An infinite doubly bridged ribbon of CdCl₂, with a cell of 7 bohr and model ions

The chain runs along x with period a = 7 bohr, and each cell holds Cd at (0, 0, 0) and Cl at ±(1/2, 3.35, 0), given as (x/a, y, z) with y and z in bohr. The atoms are clamped model ions, with Z = 2, r_c = 1 for Cd, and Z = 7, r_c = 0.74 for Cl. They repel as point charges, and attract an electron by −Z[erf(2r/r_c + 2) + erf(2r/r_c − 2)]/2r. Electrons, N = 16 per cell, move in all of three-dimensional space with kinetic energy p²/2 and repulsion 1/r (atomic units). Bound the ground-state energy per cell, e, in the limit of long periodic supercells.

Bounds are rounded outwards (lower ones down, upper ones up). Gaps and percentages come from the printed numbers.

From below. Replace the repulsion by erf(r/s)/r with s = 1.4, which is smaller and has a positive Fourier transform. Its energy then lies above its tangent at any reference charge (Onsager). Neutralize each ion by Gaussian clouds ∝ exp(−r²/w²), with the charges Cd 2 (w = 3); Cl 7 (w = 1.5). The electrons become independent, and a cloud of charge q adds q erf(r/√(w² + s²))/r to its ion's potential, which makes it short-ranged:

r | 0.4 | 0.8 | 2 | 3 | 4
Cd | 0.45 | −0.046 | −0.39 | −0.13 | −0.044
Cl | 2.1 | −1.5 | −0.59 | −0.090 | −0.010

The constants per cell are −N/(s√π) = −6.448 for the electrons' self-energy, −22.259 for the clouds', and 0.704 from the leftover repulsions Σqq′ erfc(d/√(w² + w′² + s²))/d between sites at distance d. They come from these pairs, at unrounded d:

pair | d | number per cell | energy
Cd–Cl | 4.845 | 4 | 0.687
Cl–Cl | 6.700 | 1 | 0.001
Cd–Cd | 7.000 | 1 | 0.015
Cl–Cl | 7.000 | 2 | 0.001
others | – | – | 9×10⁻⁵

Neumann walls can only lower the levels, so cut space at a centred tube of cross-section 16 × 12. Outside it the potential exceeds −0.0037, so nothing there lies below the Fermi level, −0.202. Each screened ion's potential is negative from the walls on, so adding its mirror images lowers the potential inside and makes it periodic. Those bands are certified with 4472 cosine and plane waves, where a Schur complement for the others costs 0.039, and on 15 k-points, where concavity in k costs 0.0072. With both allowances they sum to at least −6.018, and the occupied ones, with all but the farthest waves' part of that complement, are:

band | parity | near k = 0 | sampled range | electrons | energy
1 | even in y, even in z | −0.806 | −0.806 to −0.802 | 2 | −1.609
2 | odd in y, even in z | −0.802 | −0.802 to −0.798 | 2 | −1.600
3 | even in y, even in z | −0.284 | −0.293 to −0.280 | 2 | −0.569
4 | odd in y, even in z | −0.218 | −0.263 to −0.218 | 2 | −0.477
5 | even in y, even in z | −0.217 | −0.257 to −0.217 | 2 | −0.486
6 | even in y, odd in z | −0.222 | −0.222 to −0.209 | 2 | −0.432
7 | odd in y, even in z | −0.207 | −0.216 to −0.207 | 2 | −0.423
8 | odd in y, odd in z | −0.211 | −0.211 to −0.202 | 2 | −0.413
The energies total −6.009. Concavity, the farthest waves and rounding take off another 0.009.

From above. Take Bloch orbitals that vanish on the walls (3961 waves, periodic parts frozen around each of 5 k-points). Confining the electric field to the tube can only raise its energy (Thomson), which bounds the electrostatics by an Ewald sum over mirror images, whose cores only repel. The freezing damps exchange at separation r by no more than a factor 1 − (r/19)², and what lies beyond is negative and dropped.

trial state | kinetic | ions and Hartree ≤ | exchange ≤ | e ≤ | time
unpolarized | 9.765 | −33.309 | −5.305 | −28.84 | 8 s

The lower bound depends on the clouds as follows, each with its own s. The sums list the three constants in the order above, and gaps are relative to the trial state's exchange energy.

clouds | s | constants + bands | e ≥ | gap to −28.84, over 5.305 | time
points (w = 0) | 2.1 | −4.299 − 27.403 + 0.013 − 5.945 | −37.64 | 166% | 7 s
Cd 2 (w = 3); Cl 7 (w = 1.5) | 1.4 | −6.448 − 22.259 + 0.704 − 6.018 | −34.03 | 98% | 8 s

At fixed clouds, s trades two losses, measured here in the best trial state: the dropped repulsion erfc(r/s)/r, mirror images included, and the energy of the density's fluctuations about its mean.

s | dropped repulsion | fluctuations | constants + bands | e ≥
0.63 | 0.497 | 9.45 | −14.329 − 25.512 + 0.529 − 1.384 | −40.70
0.98 | 1.20 | 4.78 | −9.211 − 24.180 + 0.591 − 2.500 | −35.30
1.4 | 2.37 | 2.56 | −6.448 − 22.259 + 0.704 − 6.018 | −34.03
1.8 | 3.72 | 1.58 | −5.015 − 20.363 + 0.859 − 10.333 | −34.86
2.1 | 4.79 | 1.16 | −4.299 − 19.000 + 1.009 − 13.680 | −35.97

The walls can also be moved in. The spreads are the electrons' uncertified rms y and z.

tube | potential outside ≥ | e ≥ (Neumann) | spread | e ≤ (Dirichlet) | spread
12 × 8 | −0.19 | −34.37 | 3.49, 1.20 | −28.41 | 3.28, 1.15
14 × 10 | −0.024 | −34.06 | 3.43, 1.19 | −28.79 | 3.36, 1.21
16 × 12 | −0.0037 | −34.03 | 3.41, 1.17 | −28.84 | 3.39, 1.23

So −34.03 ≤ e ≤ −28.84, a gap of 0.324 per electron. Per cell it is 98% of the trial exchange energy and 18% of the upper bound's size. Narrowing the tube to 12 × 8 costs 0.34 below and 0.43 above. At s = 1.4 the two losses make up 45.7% and 49.3% of the gap, and the band sum's allowances 0.9%, which leaves 4.1% for the rest.